Spin-3/2 Ising model on the hcp lattice, with J₁, J₁′, J₂, J₃ and D

The infinite hcp lattice consists of the integer points (x, y, z) with x − y ≡ 0 mod 3 for even z and x − y ≡ 1 mod 3 for odd z, with metric R² = x² + xy + y² + 2z². Each site has a doubled spin S = ±1 or ±3, and H = Σ J SᵢSⱼ + Σ D Sᵢ², counting each pair once, with couplings labelled by symmetry class.

class | R² | example | pairs per site
1 | 3 | (0,0,0) to (1,1,0), Δz = 0 | 3
1′ | 3 | (0,0,0) to (1,0,1), Δz = ±1 | 3
2 | 6 | (0,0,0) to (0,2,1) | 3
3 | 8 | (0,0,0) to (0,0,2) | 1

Bound the ground-state energy per site, E₀, for (J₁, J₁′, J₂, J₃, D) = (6, 4, 1, −2, −3), (10, 5, 3, −6, 18) and (5, −3, 1, 2, 9).

With spatial averages Q = ⟨S²⟩ and C = ⟨SᵢSⱼ⟩, the energy per site is E = 3J₁C₁ + 3J₁′C₁′ + 3J₂C₂ + J₃C₃ + DQ. An inequality that holds in every state of a small cluster can be averaged over all the cluster's symmetry images. That makes it a linear constraint on these moments in any configuration, periodic or not. Below, a, b, c, … are the values on a cluster's sites, in order, and brackets give the classes of their pairs. Each step adds a constraint that the last optimum violates, and minimizes E again. The steps were picked from a wider search, with the final certificate known.

For (6, 4, 1, −2, −3), E = −3Q + 18C₁ + 12C₁′ + 3C₂ − 2C₃. Term by term, E ≥ −342 at the moments (Q, C₁, C₁′, C₂, C₃) = (9, −9, −9, −9, 9).
On the equilateral triangle a (0,0,0), b (1,1,0), c (1,0,1) [ab in class 1; ac, bc in 1′], ⟨(a+b+c)²⟩ = 3Q + 2C₁ + 4C₁′ ≥ 1, as the sum is odd, so L₁ = −1 + 3Q + 2C₁ + 4C₁′ ≥ 0. It was −28 at the last optimum; now linear programming gives E ≥ −258 at (9, −9, −2, −9, 9).
On the equilateral triangle a (0,0,0), b (1,1,0), c (−1,2,0) [all pairs in class 1], (a+b+c)² ≥ 1 gives L₂ = −1 + 3Q + 6C₁ ≥ 0. It was −28; now E ≥ −202 at (9, −13/3, −13/3, −9, 9).
On (0,0,0), (1,1,0), (0,2,1) [ab in 1; bc in 1′; ac in 2], (a+b+c)² ≥ 1 gives L₃ = −1 + 3Q + 2C₁ + 2C₁′ + 2C₂ ≥ 0. It was −28/3; now E ≥ −188 at (9, −13/3, −13/3, −13/3, 9).
On the sites of L₂, ab + ac + bc ≥ −9 in all 4³ states, so L₄ = 3 + C₁ ≥ 0. It was −4/3; now E ≥ −174 at (9, −3, −5, −5, 9).
On the regular tetrahedron a (2,−1,0), b (0,0,0), c (1,1,0), d (1,0,1) [ab, ac, bc in 1; ad, bd, cd in 1′], ⟨(a+b+c+d)²⟩ = 4Q + 6C₁ + 6C₁′, so L₅ = 2Q + 3C₁ + 3C₁′ ≥ 0. It was −6; now E ≥ −156 at (9, −3, −3, −7, 9).
On the square a (0,0,0), b (1,1,0), c (−1,1,1), d (0,2,1) [ab, cd in 1; ac, bd in 1′; ad, bc in 2], ⟨(a+b+c+d)²⟩ = 4Q + 4C₁ + 4C₁′ + 4C₂, so L₆ = Q + C₁ + C₁′ + C₂ ≥ 0. It was −4; now E ≥ −144 at (9, −3, −3, −3, 9).
On a (0,0,0), b (1,1,0), c (−1,2,0), d (1,0,1), e (0,2,1) [ab, ac, bc, de in 1; ad, bd, be, ce in 1′; ae, cd in 2], ⟨(a+b+c+d+e)²⟩ = 5Q + 8C₁ + 8C₁′ + 4C₂ ≥ 1, so L₇ = −1 + 5Q + 8C₁ + 8C₁′ + 4C₂ ≥ 0. It was −16; now E ≥ −132 at (9, −3, −3, 1, 9).
On the regular octahedron a (0,0,0), b (1,1,0), c (−1,2,0), d (1,0,1), e (−1,1,1), f (0,2,1) [ab, ac, bc, de, df, ef in 1; ad, ae, bd, bf, ce, cf in 1′; af, be, cd in 2], ⟨(a+b+c+d+e+f)²⟩ = 6Q + 12C₁ + 12C₁′ + 6C₂, so L₈ = Q + 2C₁ + 2C₁′ + C₂ ≥ 0. It was −2; now E ≥ −126 at (9, −3, −3, 3, 9).
The certificate is E + 126 = 6L₄ + 2L₅ + 3L₈ + 10(9 − Q) + 2(9 − C₃), in which no term is negative. From above, a search of periodic cells suggests S = −3 where y + 2z ≡ 0, 1 mod 4; otherwise S = +3 (8-site cell). Per cell SᵢSⱼ sums to −72 over 24, −72 over 24, 72 over 24 and 72 over 8 pairs, which matches the optimum, so E₀ = −126.
Relative to the ordering energy (a uniformly random configuration’s energy minus this one’s), −15 + 126 = 111, the gap went 195%, 119%, 68%, 56%, 43%, 27%, 16%, 5.4%, 0, and dropping one constraint reopens it to 7.2% (L₄), 11% (L₅) or 5.4% (L₈). For general couplings the multipliers are 3J₁ − 3J₁′ on L₄, J₁′ − 2J₂ on L₅, 3J₂ on L₈, 2J₁′ − J₂ − D on (9 − Q) and −J₃ on (9 − C₃). Varying D alone, the proof holds for D ≤ 7.

For (10, 5, 3, −6, 18), E = 18Q + 30C₁ + 15C₁′ + 9C₂ − 6C₃. With L₁ to L₈, E ≥ −50 at (1, −1/3, 1/3, −1, 9).
On (0,0,0), (0,0,2) [in class 3], ⟨(a−b)²⟩ = 2Q − 2C₃, so L₉ = Q − C₃ ≥ 0. It was −8; now E ≥ −26 at (19/3, −3, 3, −19/3, 19/3).
On the sites of L₅, ⟨(a+b+c−d)²⟩ = 4Q + 6C₁ − 6C₁′, so L₁₀ = 2Q + 3C₁ − 3C₁′ ≥ 0. It was −16/3; now E ≥ −62/3 at (19/3, −3, 11/9, −25/9, 19/3).
On a (1,−2,0), b (2,−1,0), c (0,0,0), d (3,0,0), e (1,1,0), f (−1,2,0), g (1,0,1), add these lines, whose means follow the arrows:
  9(b² + c² + e²) + 3(a² + d² + f²) + g² → 37Q
  18(bc + be + ce) + 12(ab + ac + bd + cf + de + ef) → 126C₁
  4(ag + dg + fg) → 12C₂
Over 4⁷ states the least sum is −153, so L₁₁ = 153 + 37Q + 126C₁ + 12C₂ ≥ 0. It was −24; now E ≥ −18 at (9, −3, 3, −9, 9).
The certificate is E + 18 = (1/3)L₄ + (23/3)L₈ + 6L₉ + (1/9)L₁₀ + (1/9)L₁₁. Take S = −3 where x + y + z ≡ 0 mod 2; otherwise S = +3 (4-site cell). Per cell SᵢSⱼ sums to −36 over 12, 36 over 12, −108 over 12 and 36 over 4 pairs, which matches the optimum, so E₀ = −18.
Relative to the ordering energy, 90 + 18 = 108, the gap went 30%, 7.4%, 2.5%, 0, and dropping one constraint reopens it to 12% (L₈), 30% (L₉), 0.097% (L₁₀) or 2.5% (L₁₁). Dropping just L₄ costs nothing. The simpler choice of S = −1 where z ≡ 1 mod 2; otherwise S = +1 (2-site cell) has moments (1, 1, −1, −1, 1), so the certificate's nonzero terms are L₄ = 4, L₁₀ = 8 and L₁₁ = 304, and it lies (1/3)·4 + (1/9)·8 + (1/9)·304 = 36 above the lower bound.

For (5, −3, 1, 2, 9), E = 9Q + 15C₁ − 9C₁′ + 3C₂ + 2C₃. With L₁ to L₁₁, E ≥ −36 at (9, −3, 3, −9, −9).
On the triangular bipyramid a (1,0,−1), b (2,−1,0), c (0,0,0), d (1,1,0), e (1,0,1) [bc, bd, cd in 1; ab, ac, ad, be, ce, de in 1′; ae in 3], ⟨(b+c+d−a−e)²⟩ = 5Q + 6C₁ − 12C₁′ + 2C₃ ≥ 1, so L₁₂ = −1 + 5Q + 6C₁ − 12C₁′ + 2C₃ ≥ 0. It was −28; now E ≥ −8 at (9, −3, 3, −9, 5).
On the triangular bipyramid a (1,0,−1), b (2,−1,0), c (0,0,0), d (1,1,0), e (1,0,1), add:
  9(b² + c² + d²) + 3(a² + e²) → 33Q
  18(bc + bd + cd) → 54C₁
  −12(ab + ac + ad + be + ce + de) → −72C₁′
  8ae → 8C₃
Over 4⁵ states the least sum is −9, so L₁₃ = 9 + 33Q + 54C₁ − 72C₁′ + 8C₃ ≥ 0. It was −32; now E ≥ −40/9 at (9, −65/27, 65/27, −9, −1/3).
On the rectangle a (0,0,0), b (3,0,0), c (−1,2,0), d (2,2,0) [ac, bd in 1; ab, cd in a further class 4′, with R² = 9; ad, bc in a further class 6, with R² = 12], ⟨(a−b+c−d)²⟩ = 4Q + 4C₁ − 4C₄′ − 4C₆, so Q + C₁ − C₄′ − C₆ ≥ 0. On a (0,0,0), b (2,−2,1), c (−2,0,1), d (0,2,1), e (0,0,2) [ab, ac, ad, be, ce, de in 2; ae in 3; bc, bd, cd in 6], ⟨(2a+b+c+d+2e)²⟩ = 11Q + 24C₂ + 8C₃ + 6C₆ ≥ 1, so −1 + 11Q + 24C₂ + 8C₃ + 6C₆ ≥ 0. On a (1,−2,0), b (2,−1,0), c (0,0,0), d (3,0,0), e (1,1,0), f (−1,2,0) [ab, ac, bc, bd, be, ce, cf, de, ef in 1; ae, bf, cd in 4′; ad, af, df in 6], ⟨(a+3b+3c+d+3e+f)²⟩ = 30Q + 90C₁ + 18C₄′ + 6C₆, so 5Q + 15C₁ + 3C₄′ + C₆ ≥ 0. Adding these three with weights 9, 1 and 3 cancels C₄′ and C₆ and leaves L₁₄ = −1 + 35Q + 54C₁ + 24C₂ + 8C₃ ≥ 0. It was −104/3; now E ≥ −7/3 at (19/3, −3, 2/9, −7/9, −5).
On a cluster of 8 sites, optimized weights (not listed), checked on all 4⁸ states, give L₁₅ = 15 + 11Q + 24C₁ − 8C₁′ + 4C₂ + 2C₃ ≥ 0. It was −20/9; now E ≥ −17/8 at (11/2, −31/12, 7/24, −11/12, −15/4).
On the rectangle a (0,0,0), b (3,0,0), c (−1,2,0), d (2,2,0) [ac, bd in 1; ab, cd in 4′; ad, bc in 6], ⟨(a−b+c−d)²⟩ = 4Q + 4C₁ − 4C₄′ − 4C₆, so Q + C₁ − C₄′ − C₆ ≥ 0. On a (1,0,−1), b (1,1,0), c (2,2,0), d (0,3,0), e (1,0,1) [bc, bd, cd in 1; ab, be in 1′; ae in 3; ac, ad, ce, de in a further class 4, with R² = 9], ⟨(b+c+d−a−e)²⟩ = 5Q + 6C₁ − 4C₁′ + 2C₃ − 8C₄ ≥ 1, so −1 + 5Q + 6C₁ − 4C₁′ + 2C₃ − 8C₄ ≥ 0. On a (0,0,0), b (2,−2,1), c (−2,0,1), d (0,2,1), e (0,0,2) [ab, ac, ad, be, ce, de in 2; ae in 3; bc, bd, cd in 6], ⟨(2a+b+c+d+2e)²⟩ = 11Q + 24C₂ + 8C₃ + 6C₆ ≥ 1, so −1 + 11Q + 24C₂ + 8C₃ + 6C₆ ≥ 0. On a (0,0,0), b (1,1,0), c (−1,2,0), d (0,3,0), e (1,0,1), f (−1,1,1), g (0,2,1) [ab, ac, bc, bd, cd, ef, eg, fg in 1; ae, af, be, bg, cf, cg, dg in 1′; ag, bf, ce in 2; de, df in 4; ad in 4′], ⟨(a+2b+2c+d+e+f+g)²⟩ = 13Q + 30C₁ + 22C₁′ + 10C₂ + 4C₄ + 2C₄′ ≥ 1, so −1 + 13Q + 30C₁ + 22C₁′ + 10C₂ + 4C₄ + 2C₄′ ≥ 0. Adding these four with weights 12, 3, 2 and 6 cancels C₄, C₄′ and C₆ and leaves L₁₆ = −11 + 127Q + 210C₁ + 120C₁′ + 108C₂ + 22C₃ ≥ 0. It was −3/2; now E ≥ −21/10 at (28/5, −13/5, 13/40, −41/40, −15/4).
The certificate is E + 21/10 = (1/24)L₁₂ + (11/80)L₁₃ + (3/80)L₁₄ + (3/40)L₁₅ + (1/60)L₁₆. Take S = −3 at (0,0,0), (0,−1,1), (2,2,2), (2,1,3); S = +3 at (−1,2,0), (−1,1,1), (0,3,2), (0,2,3); S = −1 at (1,1,0), (0,3,0), (1,0,1), (0,2,1), (1,1,2), (−1,2,2), (1,0,3), (−1,1,3); otherwise S = +1, with periods (3,−3,0), (3,3,0), (0,0,4) (24-site cell). Per cell SᵢSⱼ sums to −120 over 72, 24 over 72, −72 over 72 and −40 over 24 pairs, and the moments are (11/3, −5/3, 1/3, −1, −5/3), so −21/10 ≤ E₀ ≤ −4/3. The gap, (11/80)·(8/3) + (3/40)·(16/3) = 23/30, comes from L₁₃ = 8/3 and L₁₅ = 16/3. The search did not close it.
Relative to the ordering energy, 45 + 4/3 = 139/3, the gap went 75%, 14%, 6.7%, 2.2%, 1.7%, 1.7%, and dropping one constraint widens it to 1.9% (L₁₂), 5.7% (L₁₃), 2.9% (L₁₄) or 2.0% (L₁₅). Dropping another loses only 0.054% (L₁₆) of that energy. The simpler choice of S = −3 where 2x − z ≡ 0, 3, 6, 13 mod 16; S = +3 for 5, 8, 11, 14; S = −1 for 7, 9, 10, 12; otherwise S = +1 (16-site cell) has moments (5, −7/3, 1/4, −7/12, −7/2), so the certificate's nonzero terms are L₁₃ = 2, L₁₄ = 6, L₁₅ = 8/3 and L₁₆ = 24, and it lies (11/80)·2 + (3/80)·6 + (3/40)·(8/3) + (1/60)·24 = 11/10 above the lower bound.

The searches whose results were kept took 0.9 s.